Ground-state bootstrap of a chain of quartic oscillators

On the whole of ℝ⁴, with ħ = 1, H = ½(p_x² + p_y² + p_z² + p_w²) + V and
  V = 0.25(x⁴ + y⁴ + z⁴ + w⁴) + [(x² − y²)² + (y² − z²)²] + 2(z − w)².
Bound the ground energy E₀ on both sides.

Bounds, including derived ones, are rounded outwards (lower ones down, upper ones up). Widths, growth factors and percentages come from the printed numbers, and keep two significant digits.

Expanded, V = 1.25x⁴ − 2x²y² + 2.25y⁴ − 2y²z² + 1.25z⁴ + 0.25w⁴ + 2z² − 4zw + 2w². The ground state is invariant under y → −y, x → −x and (z, w) → (−z, −w). The partial derivatives of V are
  V_x = 5x³ − 4xy²
  V_y = −4x²y + 9y³ − 4yz²
  V_z = −4y²z + 5z³ + 4z − 4w
  V_w = w³ − 4z + 4w
Stationarity, ⟨[H, O]⟩ = 0, gives
  O = xp_x: ⟨p_x²⟩ = 5⟨x⁴⟩ − 4⟨x²y²⟩
  O = yp_y: ⟨p_y²⟩ = −4⟨x²y²⟩ + 9⟨y⁴⟩ − 4⟨y²z²⟩
  O = zp_z: ⟨p_z²⟩ = −4⟨y²z²⟩ + 5⟨z⁴⟩ + 4⟨z²⟩ − 4⟨zw⟩
  O = wp_w: ⟨p_w²⟩ = ⟨w⁴⟩ − 4⟨zw⟩ + 4⟨w²⟩
  O = zp_w − wp_z: 4⟨y²zw⟩ − 5⟨z³w⟩ + ⟨zw³⟩ − 4⟨z²⟩ + 4⟨w²⟩ = 0
So E₀ = ⟨ε⟩, with ε = 3.75x⁴ − 6x²y² + 6.75y⁴ − 6y²z² + 3.75z⁴ + 0.75w⁴ + 4z² − 8zw + 4w².

Every state has ⟨O†O⟩ ≥ 0, and the ground state also has ⟨O†[H, O]⟩ ≥ 0, as O cannot lower its energy. For O = ∂_x + W, with a polynomial W, these are ⟨P⟩ ≥ 0 and ⟨N⟩ ≥ 0, where
  P = xV_x + W² − W_x, N = ½V_xx − 2WV_x + 0.5|∇W|², and likewise in the other variables.

From below:
  O = ∂_x + 0.8x: P₁ = 5x⁴ − 4x²y² + 0.64x² − 0.8
  O = ∂_y + 0.9y: P₂ = −4x²y² + 9y⁴ − 4y²z² + 0.81y² − 0.9
  O = ∂_z + 1.7z − 1.1w: P₃ = −4y²z² + 5z⁴ + 6.89z² − 7.74zw + 1.21w² − 1.7
  O = ∂_w − 1.1z + 1.8w: P₄ = w⁴ + 1.21z² − 7.96zw + 7.24w² − 1.8
  ε − 0.5P₁ − 0.5P₂ − 0.5P₃ − 0.5P₄ = 1.25x⁴ − 2x²y² + 2.25y⁴ − 2y²z² + 1.25z⁴ + 0.25w⁴ − 0.32x² − 0.405y² − 0.05z² − 0.15zw − 0.225w² + 2.6
This equals 2.23 + vᵀGv, where the positive pivots of G's Gaussian elimination show that it is a sum of squares:
  v = (w², zw, z², y², x², 1), G = [0.25, 0, −0.1, 0, 0, −0.1125; 0, 0.2, 0, 0, 0, −0.075; −0.1, 0, 1.25, −1, 0, −0.025; 0, 0, −1, 2.25, −1, −0.2025; 0, 0, 0, −1, 1.25, −0.16; −0.1125, −0.075, −0.025, −0.2025, −0.16, 0.37], pivots ≈ 0.25, 0.20, 1.2, 1.4, 0.55, 0.025
Hence E₀ ≥ 2.23.

From above:
  O = ∂_x + 3.9x: N₅ = −39x⁴ + 31.2x²y² + 7.5x² − 2y² + 7.605
  O = ∂_y + 5.2y: N₆ = 41.6x²y² − 93.6y⁴ + 41.6y²z² − 2x² + 13.5y² − 2z² + 13.52
  O = ∂_z + 4.1z: N₇ = 32.8y²z² − 41z⁴ − 2y² − 25.3z² + 32.8zw + 10.405
  O = ∂_w + 2.7w: N₈ = −5.4w⁴ + 21.6zw − 20.1w² + 5.645
  −ε − 0.13N₅ − 0.098N₆ − 0.13N₇ − 0.18N₈ = 1.32x⁴ − 2.1328x²y² + 2.4228y⁴ − 2.3408y²z² + 1.58z⁴ + 0.222w⁴ − 0.779x² − 0.803y² − 0.515z² − 0.152zw − 0.382w² − 4.68236
This equals −6.5 + Σ vᵀGv:
  v = (w², z², y², x², 1), G = [0.222, 0, 0, 0, −0.236; 0, 1.58, −1.1704, 0, −0.2975; 0, −1.1704, 2.4228, −1.0664, −0.4015; 0, 0, −1.0664, 1.32, −0.3895; −0.236, −0.2975, −0.4015, −0.3895, 1.81764], pivots ≈ 0.22, 1.6, 1.6, 0.59, 0.13
  v = (w, z), G = [0.09, −0.076; −0.076, 0.08], pivots ≈ 0.090, 0.016
Hence E₀ ≤ 6.5.

Give weight 1 to x, y, z and w and weight 2 to each momentum. Both conditions, for all O up to a total weight, and stationarity, for products of two such O, form a semidefinite program in the moments. Its least and greatest ⟨H⟩ bound E₀, and its duals are checked exactly. The width between the bounds is relative to the zero-point energy, E₀ − min V ≈ 3.37.

constraints | free moments | lower | upper | width | seconds
⟨V⟩ with position moments only | 19 | 0 | none | — | 0.06
weight 2, without ⟨O†[H, O]⟩ ≥ 0 | 18 | 2.29 | none | — | 0.09
weight 2 (19 operators) | 18 | 2.29 | 6.22 | 1.2 | 0.1
weight 3 (55 operators) | 56 | 3.350 | 3.54 | 0.056 | 0.5
weight 4 (140 operators) | 138 | 3.36549 | 3.3717 | 0.0018 | 6
weight 5 (316 operators) | 322 | 3.3658922 | 3.365939 | 1.4×10⁻⁵ | 120

Trial states give E₀ ≤ 3.58 (Hartree product) and E₀ ≤ 3.3658995 (15 oscillator states a variable). The bootstrap's upper bound passes the first at weight 3.

With constraints left out at weight 3, each bound's distance from the opposite end of the best interval, [3.3658922, 3.3658995], grows by the factor in brackets:

restriction | lower | upper
momenta appear in no product | 3.337 (×1.8) | 5.90 (×15)
⟨O†O⟩ only without momenta | 1.24 (×130) | 5.30 (×11)
no O of weight 3 acts on x | 3.04 (×20) | 3.98 (×3.5)
no O of weight 3 acts on y | 2.94 (×27) | 4.10 (×4.2)
no O of weight 3 acts on z | 3.11 (×16) | 3.89 (×3.0)

The same constraints bound other means. The further columns are uncertified.

mean of | certified at weight 3 | a loose optimum at weight 2, without ⟨O†[H, O]⟩ ≥ 0 | Hartree product state
x² | [0.282, 0.341] | 0.6004 | 0.30
y² | [0.243, 0.311] | 0.58 | 0.26
z² | [0.248, 0.288] | 0.51 | 0.21
w² | [0.296, 0.325] | 0.49 | 0.23
x²y² | [0.078, 0.149] | 0.35 | 0.077
zw | [0.110, 0.144] | 0.33 | 0 within 10⁻⁴
y²w² | [0.074, 0.120] | 0.28 | 0.059
x⁴ | [0.239, 0.305] | 0.3604 | 0.24
p_x² | [0.84, 0.97] | 0.42 | 0.87

The loose optimum has ⟨x⁴⟩/⟨x²⟩² = 1.00, as if |x| took a single value, while the true ratio is in [2.0, 3.9]. The covariance of x² and y² is in [−0.03, 0.09], which leaves its sign open. A Gaussian with variances 0.28, 0.24, 0.2 and 0.23 gives E₀ ≤ 3.638, above the best upper bound by 8.1% of the zero-point energy.